⁷²Ni in the p3/2–f5/2–p1/2–g9/2 shell model with a surface delta force, spin 6

⁷²Ni is modelled as 16 neutrons outside an inert ⁵⁶Ni core, in the finite basis of the orbits 1p3/2, 0f5/2, 1p1/2 and 0g9/2 at ε = 0, 0.8, 1.1 and 3.5 MeV. They interact only through the surface delta force −4πA δ(Ω₁₂), with all radial integrals set to 1 and A = 0.4 MeV. Bound E, the lowest of the 730 levels with spin I = 6 and either parity.

Bounds are rounded outwards (lower ones down, upper ones up). Gaps come from the printed numbers, and each set of other percentages is rounded to sum to 100%, counting any unlisted rest.

Some diagonal elements of the interaction V, in MeV:
f5/2–f5/2, J = 0, 2, 4: −1.20, −0.27, −0.11
f5/2–p1/2, J = 2, 3: −0.48, 0
f5/2–g9/2, J = 2…7: 0, −0.10, 0, −0.22, 0, −0.59
p1/2–p1/2, J = 0: −0.40
p1/2–g9/2, J = 4, 5: 0, −0.36
g9/2–g9/2, J = 0, 2, 4, 6, 8: −2.00, −0.48, −0.25, −0.15, −0.08
Between J = 0 pairs in p3/2, f5/2, p1/2, g9/2, V ≈ [−0.80, −0.98, −0.57, −1.26; −0.98, −1.20, −0.69, −1.55; −0.57, −0.69, −0.40, −0.89; −1.26, −1.55, −0.89, −2.00].

Average over all determinants of (p3/2)⁴ (f5/2)⁶ (p1/2)² (g9/2)⁴. Pair counts times means of the unrounded V are 6·(−0.267) for p3/2–p3/2, 24·(−0.200) for p3/2–f5/2, 8·(−0.200) for p3/2–p1/2, 16·(−0.200) for p3/2–g9/2, 15·(−0.240) for f5/2–f5/2, 12·(−0.200) for f5/2–p1/2, 24·(−0.200) for f5/2–g9/2, 1·(−0.400) for p1/2–p1/2, 8·(−0.200) for p1/2–g9/2 and 6·(−0.222) for g9/2–g9/2. With Σε = 21, this centroid, taken without regard to spin, is −4.33.

H is the sum over 120 pairs of V + (ε₁ + ε₂)/15, whose lowest eigenvalues are at least −4.155 (J = 0⁺), −1.684 (J = 2⁺), −0.671 (J = 4⁺), −0.627 (J = 3⁻), −0.552 (J = 5⁻) and −0.301 (J = 7⁻). So E ≥ 120·(−4.155) ≥ −498.60. By Yang's bound one pair state holds at most 16·8/(2·22) = 32/11 pairs, so filling the multiplets gives E ≥ (32/11)·(−4.155) + (160/11)·(−1.684) + (288/11)·(−0.671) + (224/11)·(−0.627) + 32·(−0.552) + 24·(−0.301) ≥ −91.81.

Minimizing ⟨H⟩ over two-body density matrices that obey necessary conditions gives a lower bound. Coupled to good angular momentum, the matrix has 65 entries, with ⟨I²⟩ = 42 (which fixes the spin only on average). D, Q and G require ⟨O†O⟩ ≥ 0 for O = aa, a†a† and a†a, and T1 and T2 require ⟨O†O + OO†⟩ ≥ 0 for a†a†a† and a†a†a, in blocks labelled by the rank and parity of O. Where a row's optimum clearly violates a block not yet imposed, one is named.
conditions | blocks, largest size | E ≥ | gap | violated eigenvalue | time
D | 13, 6 | −290.10 | 15347% | G(1⁺): −14 | 30 ms
DQ | 26, 6 | −32.25 | 1409% | G(1⁺): −1.1 | 50 ms
DG | 29, 9 | −9.37 | 172% | Q(0⁺): −0.43 | 0.1 s
DQG | 42, 9 | −8.52 | 126% | T2(5/2⁺): −0.066 | 80 ms
+T1 | 63, 16 | −8.52 | 126% | T2(5/2⁺): −0.066 | 0.2 s
+T2 | 88, 50 | −7.91 | 94% | – | 1 s
From above, diagonalization in the better parity sector (1,468 states, 0.3 s) gives −6.18. So −7.91 ≤ E ≤ −6.18 MeV, with the lower bound from the +T2 row, whose own certificate isn't printed. Gaps to that upper bound are shares of 1.85 MeV, the trial state's gain below the centroid.

In the trial state, the DQG certificate's squares make up its gap of 2.34 MeV (G 96%, Q 4%). Of its 16 G blocks, these matter most. Listed, from unrounded values, are the lowest eigenvalue at the DQ optimum, the MeV lost if the block is dropped, its squares' value in the trial state, and the main transitions in its leading square.
block | eigenvalue | loss | value | transitions
(3⁺) | −0.86 | 0.65 | 0.57 | 27% f5/2→f5/2, 22% p1/2→f5/2, 20% f5/2→p1/2
(1⁺) | −1.08 | 0.55 | 0.07 | 29% f5/2→p3/2, 20% p3/2→p3/2, 19% f5/2→f5/2
(2⁻) | −0.44 | 0.36 | 0.12 | 92% g9/2→f5/2, 8% f5/2→g9/2
(4⁻) | −0.58 | 0.18 | 0.18 | 44% g9/2→p1/2, 24% g9/2→f5/2, 23% g9/2→p3/2
(3⁻) | −0.46 | 0.11 | 0.12 | 53% g9/2→f5/2, 38% g9/2→p3/2, 5% f5/2→g9/2
(5⁺) | −0.64 | 0.066 | 1.02 | 100% g9/2→g9/2
(5⁻) | −0.58 | 0.055 | 0.09 | 66% g9/2→f5/2, 21% g9/2→p1/2, 8% f5/2→g9/2
(2⁺) | −0.88 | 0.036 | 0.01 | 29% f5/2→p3/2, 19% p1/2→p3/2, 18% p3/2→f5/2

The orbits' occupations (uncertified), and the number of pairs in the fullest J = 0 state:
optimum | p3/2 | f5/2 | p1/2 | g9/2 | pairs
DQ | 3.29 | 5.04 | 1.46 | 6.22 | 9.07
DQG | 3.82 | 5.57 | 1.85 | 4.76 | 2.05
+T1 | 3.82 | 5.57 | 1.85 | 4.76 | 2.05
+T2 | 3.83 | 5.63 | 1.87 | 4.66 | 1.81
diagonalization | 3.91 | 5.79 | 1.92 | 4.39 | 1.30

With ⟨H⟩ ≤ −6.18 added, the last rung proves that the lowest state has, on average, 2.98 to 4.00 nucleons in p3/2, 4.30 to 6.00 in f5/2, 0.90 to 2.00 in p1/2 and 4.00 to 6.23 in g9/2.